Counting the levels of a Navarro–Frenk–White halo

In the continuum in three dimensions, H = −½∇² + V(r) (ħ = 1, unit mass), with V(r) = −0.5 ln(1 + r)/r. For E = −0.023, −0.03 and −0.05, limit the number N(ℓ) of levels below E with angular momentum ℓ, and the total Σ(2ℓ + 1)N(ℓ).

Limits and their constants are rounded outwards to the digits shown (lower ones down, upper ones up), before being turned into whole counts. The tables' limits and the percentages come from the printed numbers.

In t = ln r, N(ℓ) counts the levels of −d²/dt² − q below −λ², where λ = ℓ + ½ and q = r²(E − V)/0.5. At E = −0.023, q = r ln(1 + r) − 0.046r², which peaks at r ≈ 54 and vanishes at 100. As q ≤ 82.27 ≤ 9.5², only ℓ ≤ 8 can count (Hardy). Each nodal interval needs its own share of ∫q₊^p dt, where q₊ = max(q, 0) (Bargmann for p = 1, otherwise Glaser–Martin–Grosse–Thirring):
∫q₊ dt ≈ 136.13, times 1/2, gives N ≤ 68.07/λ
∫q₊² dt ≈ 7670.3, times 3/16, gives N ≤ 1439/λ³
∫q₊⁴ dt ≈ 3.6045×10⁷, times 945/8192, gives N ≤ 4159000/λ⁷
∫√q₊ dt ≈ 22.332, times 2/π, gives N ≤ 14.22, as V is monotonic (Calogero–Cohn)
Solvable wells in t, with y ∝ r^b, give both limits. Morse's c + A(2y − y²) has ⌈(√A − √(λ² − c))/|b| − ½⌉ levels. A negative count means none. Interval arithmetic proves:
(a) Aimed at ℓ = 0, y = (r/54)^(5/4) allows q ≥ −0.65 + 82(2y − y²), so N ≥ ⌈6.744 − 4√(λ² + 0.65)/5⌉.
(b) Aimed at ℓ = 0, y = r/54 allows q ≤ 84(2y − y²), so N ≤ ⌈8.666 − λ⌉.
The table has the three integral limits that depend on λ, which are to be rounded down, and the lettered ones, which are to be rounded up. Then come the range that all the limits prove, Calogero and Cohn's included, and the true N from a validated node count.
ℓ | p=1 | p=2 | p=4 | (a) | (b) | proved | N
0 | 136.2 | 11600 | 533000000 | 5.98 | 8.17 | 6–9 | 7
1 | 45.4 | 427 | 244000 | 5.38 | 7.17 | 6–8 | 6
2 | 27.3 | 92.1 | 6820 | 4.64 | 6.17 | 5–7 | 5
3 | 19.5 | 33.6 | 647 | 3.87 | 5.17 | 4–6 | 5
4 | 15.2 | 15.8 | 112 | 3.08 | 4.17 | 4–5 | 4
5 | 12.4 | 8.65 | 27.4 | 2.29 | 3.17 | 3–4 | 3
6 | 10.5 | 5.24 | 8.49 | 1.50 | 2.17 | 2–3 | 2
7 | 9.08 | 3.42 | 3.12 | 0.70 | 1.17 | 1–2 | 1
8 | 8.01 | 2.35 | 1.30 | −0.09 | 0.17 | 0–1 | 0
The total, 195, is bracketed by 6 + 18 + 25 + 28 + 36 + 33 + 26 + 15 = 187 and 9 + 24 + 35 + 42 + 45 + 44 + 39 + 30 + 17 = 285. For ℓ ≤ 8, Bargmann alone allows 1207, and all the integrals 565. Numerically, as λ rises from ½, N drops at λ ≈ 1.02, 2.41, 3.71, 4.95, 6.15, 7.33 and 8.49. These have Σλ ≈ 34.06 and Σλ³ ≈ 1426, which are 50% and 99% of their Lieb–Thirring limits, 68.07 and 1439.

At E = −0.03, q = r ln(1 + r) − 0.06r², which peaks at r ≈ 39 and vanishes at 71.4. As q ≤ 52.61 ≤ 7.5², only ℓ ≤ 6 can count. The integrals are about 85.693, 3092.83, 5949700 and 17.549, so N ≤ 42.85/λ, 580.0/λ³, 686400/λ⁷ and 11.18.
(a) Aimed at ℓ = 0, y = (r/39)^(5/4) allows q ≥ −0.56 + 52(2y − y²), so N ≥ ⌈5.268 − 4√(λ² + 0.56)/5⌉.
(b) Aimed at ℓ = 0, y = r/39 allows q ≤ 54(2y − y²), so N ≤ ⌈6.849 − λ⌉.
ℓ | p=1 | p=2 | p=4 | (a) | (b) | proved | N
0 | 85.7 | 4640 | 87900000 | 4.54 | 6.35 | 5–7 | 5
1 | 28.6 | 172 | 40200 | 3.92 | 5.35 | 4–6 | 5
2 | 17.2 | 37.2 | 1130 | 3.18 | 4.35 | 4–5 | 4
3 | 12.3 | 13.6 | 107 | 2.40 | 3.35 | 3–4 | 3
4 | 9.53 | 6.37 | 18.4 | 1.61 | 2.35 | 2–3 | 2
5 | 7.80 | 3.49 | 4.51 | 0.82 | 1.35 | 1–2 | 1
6 | 6.60 | 2.12 | 1.41 | 0.03 | 0.35 | 1 | 1
The total, 103, is bracketed by 5 + 12 + 20 + 21 + 18 + 11 + 13 = 100 and 7 + 18 + 25 + 28 + 27 + 22 + 13 = 140.

At E = −0.05, q = r ln(1 + r) − 0.1r², which peaks at r ≈ 20 and vanishes at 36.1. As q ≤ 20.9 ≤ 5.5², only ℓ ≤ 4 can count. The integrals are about 32.805, 471.51, 143300 and 10.638, so N ≤ 16.41/λ, 88.41/λ³, 16540/λ⁷ and 6.78.
(a) Aimed at ℓ = 0, y = (r/20)^(5/4) allows q ≥ −0.51 + 21(2y − y²), so N ≥ ⌈3.166 − 4√(λ² + 0.51)/5⌉.
(b) Aimed at ℓ = 0, y = r/20 allows q ≤ 21(2y − y²), so N ≤ ⌈4.083 − λ⌉.
ℓ | p=1 | p=2 | p=4 | (a) | (b) | proved | N
0 | 32.9 | 708 | 2120000 | 2.46 | 3.59 | 3–4 | 3
1 | 10.94 | 26.2 | 969 | 1.83 | 2.59 | 2–3 | 2
2 | 6.57 | 5.66 | 27.1 | 1.08 | 1.59 | 2 | 2
3 | 4.69 | 2.07 | 2.58 | 0.30 | 0.59 | 1 | 1
4 | 3.65 | 0.98 | 0.45 | −0.48 | −0.41 | 0 | 0
The total, 26, is bracketed by 3 + 6 + 10 + 7 = 26 and 4 + 9 + 10 + 7 = 30.